A particle in a floor plan of twelve rectangles

· A · · ·
· B C · ·
· D E F G
H I J · ·
K · L · ·

The columns are 2, 2, 3, 2 and 2 wide, and the rows, from the top, 2, 1, 2, 3 and 4 high. Bound the lowest eigenvalue λ of the continuum −∇² in the lettered region, with ψ = 0 on its walls. Where is the coarse lower bound's slack?

Bounds are rounded outwards (lower ones down, upper ones up). Gaps come from the printed bounds.

Enlarging the region lowers λ, so the enclosing 11×12 box gives λ ≥ π²(1/121 + 1/144) ≥ 0.1501. Rounding it into a disc of the same area 68 also lowers it (Faber–Krahn), so λ ≥ 2.4048²π/68 ≥ 0.2671. Along a wall-to-wall chord of length ℓ, the kinetic energy is at least π²/ℓ² per unit probability. Summed over the axis-parallel chords through a point, 1/ℓ² is 1/100 + 1/81 = 181/8100 in E; 1/81 + 1/64 = 145/5184 in D; 1/100 + 1/49 = 149/4900 in J; 1/64 + 1/49 = 113/3136 in I; 1/49 + 1/49 = 2/49 in H; 1/100 + 1/25 = 1/20 in C; and no less in A, B, F, G, K and L. So λ ≥ 181π²/8100 ≥ 0.2205.

The inscribed 5×6 rectangle BCDEIJ gives λ ≤ 61π²/900 ≤ 0.6690. A better trial state mixes the normalized ground states of four rectangles, each extended by zero: u₁ on BCDEIJ (5×6, level 0.6690), u₂ on CEJL (3×10, level 1.196), u₃ on HIJ (7×3, level 1.299) and u₄ on DEFG (9×2, level 2.590). Where they overlap, (∫uᵢuⱼ, ∫∇uᵢ·∇uⱼ) is (0.536, 0.265) for u₁u₂; (0.515, 0.246) for u₁u₃; (0.419, 0.167) for u₁u₄; (0.335, 0.101) for u₂u₃; (0.223, 0.0493) for u₂u₄. These are rounded to the safe side, and ψ = 10u₁ + 2u₂ + 2u₃ + u₄ has ∫ψ² ≥ 162.992 and ∫|∇ψ|² ≤ 104.2552, so λ ≤ 0.6397.

Hersch's method gives each shared edge its own number p, and adds p∫ψ² over that edge to the energy on one side and −p∫ψ² on the other, which changes nothing in total. Each rectangle then separates into intervals with these Robin coefficients at their ends (∞ at walls), and λ is at least the lowest rectangle's level. The table gives each interval's two coefficients and its ground state, with rounded constants and coordinates measured within the rectangle, and adds up the exact levels, each rounded down.

rectangle | x ends: ground state | y ends: ground state | level ≥
A | (∞, ∞): sin(πx/2) | (−1.4, ∞): sinh(1.39(2−y)) | 2.467 − 1.930 = 0.537
B | (∞, −0.01): sin(0.779x) | (−0.63, 1.4): sinh(0.299(1−y) + 0.22) | 0.606 − 0.090 = 0.516
C | (0.01, ∞): sin(0.530(3−x)) | (−0.92, ∞): sin(0.486(1−y)) | 0.280 + 0.236 = 0.516
D | (∞, −0.09): sin(0.724x) | (−0.29, 0.63): sinh(0.102(2−y) + 0.16) | 0.523 − 0.011 = 0.512
E | (0.09, 1.39): sin(0.476(3−x) + 0.33) | (0.02, 0.92): sin(0.539(2−y) + 0.53) | 0.226 + 0.290 = 0.516
F | (−1.39, 1.4): sinh(1.39(2−x) + 2.8) | (∞, ∞): sin(πy/2) | −1.932 + 2.467 = 0.535
G | (−1.4, ∞): sinh(1.39(2−x)) | (∞, ∞): sin(πy/2) | −1.930 + 2.467 = 0.537
H | (∞, −0.64): sinh(0.471x) | (1.39, ∞): sin(0.862(3−y)) | −0.223 + 0.743 = 0.520
I | (0.64, −0.19): sin(0.281x + 0.41) | (∞, 0.29): sin(0.661y) | 0.079 + 0.437 = 0.516
J | (0.19, ∞): sin(0.622(3−x)) | (0.76, −0.02): sin(0.358y + 0.44) | 0.387 + 0.128 = 0.515
K | (∞, ∞): sin(πx/2) | (∞, −1.39): sinh(1.39y) | 2.467 − 1.932 = 0.535
L | (∞, ∞): sin(πx/3) | (∞, −0.76): sinh(0.756y) | 1.096 − 0.573 = 0.523

Hence λ ≥ 0.512, set by D. Subdividing tightens this. Each row below uses the optimal p on its grid for the lower bound, and Rayleigh–Ritz with piecewise biquadratic functions for the upper one. Graded parts grow as 1:3:5:… from both ends.

parts per side | numbers p | functions | lower | upper | gap/upper | time
1 | 13 | 27 | 0.516 | 0.576 | 10% | 5 ms
2 equal | 74 | 149 | 0.532 | 0.566 | 6.0% | 10 ms
4 equal | 340 | 681 | 0.545 | 0.562 | 3.0% | 30 ms
8 equal | 1448 | 2897 | 0.5533 | 0.5607 | 1.3% | 0.1 s
8 graded | 1448 | 2897 | 0.5565 | 0.5600 | 0.63% | 0.1 s
16 graded | 5968 | 11937 | 0.55886 | 0.55985 | 0.18% | 0.4 s

The certificate's 0.512 closes 84% of the gap between Faber–Krahn's 0.2671 and the upper bound 0.55985.

With undivided rectangles, the best p makes all 12 levels equal, and their Lagrange multipliers act as probabilities. On the best trial state the 12 inequalities have a total slack of 0.55985 − 0.516 ≈ 0.044. The shares, uncertified, are:

rectangle | multiplier | trial probability | slack
J | 34.1% | 36.0% | 25.3%
E | 25.0% | 26.7% | 17.6%
I | 21.9% | 19.8% | 29.6%
D | 11.2% | 11.7% | 5.0%
C | 1.5% | 1.6% | 1.6%
L | 2.0% | 1.4% | 3.6%
H | 2.5% | 1.4% | 10.1%
B | 1.0% | 1.0% | 4.5%
F | 0.5% | 0.3% | 1.6%
A | 0.1% | 0.1% | 0.8%
the other two together | 0.2% | <0.1% | 0.3%